Moments of a positive wave function for a sextic potential in four dimensions

(a) A particle in four dimensions has H = −∇² + V with V = r⁶/4 − r⁴/2 − 6r² (ħ²/2m = 1). E₀ is its lowest energy. Enclose E₀ by the method of Handy and Bessis, with no trial state.
(b) As in (a), with V = r⁶ − r⁴ − 6r².
(c) As in (a), with V = 4r⁶ − 2r⁴ − 6r².

Bounds are rounded outwards (lower ones down, upper ones up). Gaps and percentages come from the rounded numbers as printed.

(a) The ground state has no node, so work among radial states. Here ∇²ψ = ψ″ + 3ψ′/r, with weight r³.

The lowest eigenfunction ψ is positive, so μₙ = (r²ⁿ e^(r²/4 − r⁴/8), ψ) are moments of a positive measure; set μ₀ = 1. Moving H onto the test function gives Eμₙ = (H(r²ⁿ e^(r²/4 − r⁴/8)), ψ), which fixes each next moment.

Eμ₀ = −2μ₀ − 13μ₁/4 gives μ₁ = (−4E − 8)/13. Now μ₁ ≥ 0, that is E ≤ −2.

Eμ₁ = −8μ₀ − 4μ₁ − 5μ₂/4 gives μ₂ = (16E² + 96E − 288)/65. By Cauchy–Schwarz, μ₀μ₂ − μ₁² ≥ 0, that is 4E² + 29E − 127 ≥ 0. Its real zeros are near −10.3250 and 3.08. It is negative on [−10.32, −2], so E₀ < −10.32.

Eμ₂ = −24μ₁ − 6μ₂ + 3μ₃/4 gives μ₃ = (64E³ + 768E² − 768E − 10752)/195. By Cauchy–Schwarz, μ₁μ₃ − μ₂² ≥ 0, that is −4E⁴ − 53E³ − 30E² + 804E + 354 ≥ 0. Its real zeros are near −10.95940, −5.32, −0.438 and 3.46. It is negative for E ≤ −10.96, so E₀ > −10.96.

Eμ₃ = −48μ₂ − 8μ₃ + 11μ₄/4 gives μ₄ = (256E⁴ + 5120E³ + 30720E² − 12288E − 509952)/2145. By Cauchy–Schwarz, μ₂μ₄ − μ₃² ≥ 0, that is −4E⁶ − 93E⁵ − 327E⁴ + 3900E³ + 14724E² − 38808E − 101448 ≥ 0. Its real zeros are near −13.9, −10.86428, −4.94, −1.97, 3.43 and 5.02. It is negative on [−10.864, −10.32], so E₀ < −10.864.

So −10.960 ≤ E₀ ≤ −10.864, a gap of 1.7% of the zero-point energy (5.52). Numerically (uncertified) E₀ ≈ −10.8946. On the same scale the lower bound misses it by 1.2%, and the upper bounds −2.000, −10.320 and −10.864 by 161%, 10% and 0.55%.

(b) The lowest eigenfunction ψ is positive, so μₙ = (r²ⁿ e^(r²/4 − r⁴/4), ψ) are moments of a positive measure; set μ₀ = 1. Moving H onto the test function gives Eμₙ = (H(r²ⁿ e^(r²/4 − r⁴/4)), ψ), which fixes each next moment.

Eμ₀ = −2μ₀ − μ₁/4 gives μ₁ = −4E − 8. Now μ₁ ≥ 0, that is E ≤ −2.

Eμ₁ = −8μ₀ − 4μ₁ + 15μ₂/4 gives μ₂ = (−16E² − 96E − 96)/15. By Cauchy–Schwarz, μ₀μ₂ − μ₁² ≥ 0, that is −8E² − 33E − 33 ≥ 0. Its real zeros are near −2.42154 and −1.70. It is negative for E ≤ −2.422, so E₀ > −2.422.

Eμ₂ = −24μ₁ − 6μ₂ + 31μ₃/4 gives μ₃ = (−64E³ − 768E² − 8448E − 13824)/465. By Cauchy–Schwarz, μ₁μ₃ − μ₂² ≥ 0, that is −8E⁴ − 81E³ + 426E² + 2484E + 2682 ≥ 0. Its real zeros are near −12.6, −2.33992, −1.75 and 6.53. It is negative on [−2.339, −2], so E₀ < −2.339.

So −2.422 ≤ E₀ ≤ −2.339, a gap of 1.4% of the zero-point energy (5.83). Numerically (uncertified) E₀ ≈ −2.3758. On the same scale the lower bound misses it by 0.79%, and the upper bounds −2.000 and −2.339 by 6.4% and 0.63%.

(c) The lowest eigenfunction ψ is positive, so μₙ = (r²ⁿ e^(r²/4 − r⁴/2), ψ) are moments of a positive measure; set μ₀ = 1. Moving H onto the test function gives Eμₙ = (H(r²ⁿ e^(r²/4 − r⁴/2)), ψ), which fixes each next moment.

Eμ₀ = 23μ₁/4 − 2μ₀ gives μ₁ = (4E + 8)/23. Now μ₁ ≥ 0, that is E ≥ −2.

Eμ₁ = −8μ₀ − 4μ₁ + 55μ₂/4 gives μ₂ = (16E² + 96E + 864)/1265. By Cauchy–Schwarz, μ₀μ₂ − μ₁² ≥ 0, that is −16E² − 41E + 511 ≥ 0. Its real zeros are near −7.08 and 4.513. It is negative for E ≥ 4.6, so E₀ < 4.6.

Eμ₂ = −24μ₁ − 6μ₂ + 87μ₃/4 gives μ₃ = (64E³ + 768E² + 26880E + 62976)/110055. By Cauchy–Schwarz, μ₁μ₃ − μ₂² ≥ 0, that is −16E⁴ − 137E³ + 5946E² + 21972E − 72726 ≥ 0. Its real zeros are near −22.1, −5.62, 2.143 and 17.0. It is negative on [−2, 2.1], so E₀ > 2.1.

So 2.10 ≤ E₀ ≤ 4.60, a gap of 34% of the zero-point energy (7.35). Numerically (uncertified) E₀ ≈ 3.248. On the same scale the lower bounds −2.00 and 2.10 miss it by 71% and 16%, and the upper by 18%.